Casimir inequalities for the spin-(5/2, 2) Heisenberg sawtooth chain

Each cell n ∈ ℤ has spins aₙ and bₙ of lengths 5/2 and 2 (ħ = 1), and

H = Σₙ [2 (aₙ·bₙ + bₙ·aₙ₊₁) + aₙ·aₙ₊₁].

Bound the ground-state energy per cell, e, in exact rationals by adding angular momenta.

Bounds and percentage ranges are rounded outwards (lower ends down, upper ends up), but a fraction's decimal after ≈ is rounded to the nearest. The gap and percentages come from the printed bounds.

Averaged over n, let x = ⟨aₙ·bₙ + bₙ·aₙ₊₁⟩/2 and y = ⟨aₙ·aₙ₊₁⟩, so that e = 4x + y. A block here is two groups of spins, with one coupling inside each and one between them. The pairs in a group of total length A add up to [A(A + 1) − Σs(s + 1)]/2, and groups of lengths A ≥ B have a scalar product in [−B(A + 1), AB]. A block's lowest level, averaged over its images under the lattice's symmetries, is a linear inequality on the means, and a linear program combines these.

Single bonds give x ≥ −7 and y ≥ −35/4, so e ≥ −28 − 35/4 = −147/4 = −36.75.

Blocks of three spins:
- With a₁ + a₂ of length 0, 1, 2, 3, 4 or 5, 2 b₁·(a₁ + a₂) + a₁·a₂ is at least −35/4, −55/4, −71/4, −75/4, −75/4 or −71/4, so 4x + y ≥ −75/4 (the last optimum had −147/4).
Then e = (4x + y) ≥ −75/4 = −18.75. An optimal point is x = −4, y = −11/4. Such blocks of four, five or six gain nothing in x and y alone.

All two-group blocks of up to six among seven consecutive spins (ordered a₁, b₁, a₂, …), with 9 unknowns, stay at −75/4.

From above, take products of blocks in which two groups at full length are coupled to their least total spin. The projection theorem gives the moments, and a bond between blocks has their product. Periods of 1, 2, 3 and 4 cells were searched.
- Single spins, repeated every cell: point a₁ up and b₁ down. Then x = −5 and y = 25/4, so e ≤ −55/4 = −13.75.
- Pairs, repeated every cell: couple a₁ with b₁ to total spin ½, pointing up, so that ⟨a₁·b₁⟩ = −7, ⟨aᶻ₁⟩ = 7/6 and ⟨bᶻ₁⟩ = −2/3. Then x = (−7 − 7/9)/2 = −35/9 and y = 49/36, so e ≤ −511/36 ≈ −14.1944.
- Up to five spins, repeated every three cells: couple a₁ + a₂ (spin 5) with b₁ to total spin 3, pointing up, so that, for example, ⟨a₁·b₁⟩ = −6, ⟨aᶻ₁⟩ = 9/4 and ⟨bᶻ₁⟩ = −3/2; couple b₂ + b₃ (spin 4) with a₃ to total spin 3/2, pointing down, so that, for example, ⟨b₂·a₃⟩ = −25/4, ⟨bᶻ₂⟩ = −3/2 and ⟨aᶻ₃⟩ = 3/2. Then x = (−2×6 − 2×27/8 − 2×25/4)/6 = −125/24 and y = (25/4 + 2×27/8)/3 = 13/3, so e ≤ −33/2 = −16.5.

Numerically, locally translation-invariant density matrices on 5 spins certify e ≥ −18.427 (2 s for the best cluster tried), and a matrix-product state of bond dimension 32 certifies e ≤ −18.288 (3 s). The gap between the rational bounds −75/4 and −33/2 is 2.25, about 12% of |e| ≈ 18.288. By the numerical bounds, the rational lower bound's own error is 14 to 21% of that gap.

The matrix-product state has x = −4.839 and y = 1.069 (uncertified).

With coupling J on the y bonds, e = 4x + Jy. Other blocks then matter too:
- b₁·(a₁ + a₂) ≥ −2×(5 + 1), so x ≥ −6.
- With a₁ + a₂ of length 0, 1, 2, 3, 4 or 5, 5 b₁·(a₁ + a₂) + 2 a₁·a₂ is at least −35/2, −61/2, −83/2, −91/2, −95/2 or −95/2, so 5x + y ≥ −95/4.
- With a₁ + a₂ of length 0, 1, 2, 3, 4 or 5, 3 b₁·(a₁ + a₂) + 2 a₁·a₂ is at least −35/2, −49/2, −59/2, −59/2, −55/2 or −47/2, so 3x + y ≥ −59/4.
- With a₁ + a₂ of length 0, 1, 2, 3, 4 or 5, 2 b₁·(a₁ + a₂) + 3 a₁·a₂ is at least −105/4, −117/4, −117/4, −97/4, −65/4 or −21/4, so 4x + 3y ≥ −117/4.
- a₂·(a₁ + a₃) ≥ −5/2×(5 + 1), so y ≥ −15/2.

J | optimal x, y | e ≥
0 to 4/5 | −6, 25/4 | −24 + (25/4)J
4/5 to 1 | −5, 5/4 | −20 + (5/4)J
1 to 4/3 | −4, −11/4 | −16 − (11/4)J
4/3 to 3 | −3, −23/4 | −12 − (23/4)J
3 to 8 | −27/16, −15/2 | −27/4 − (15/2)J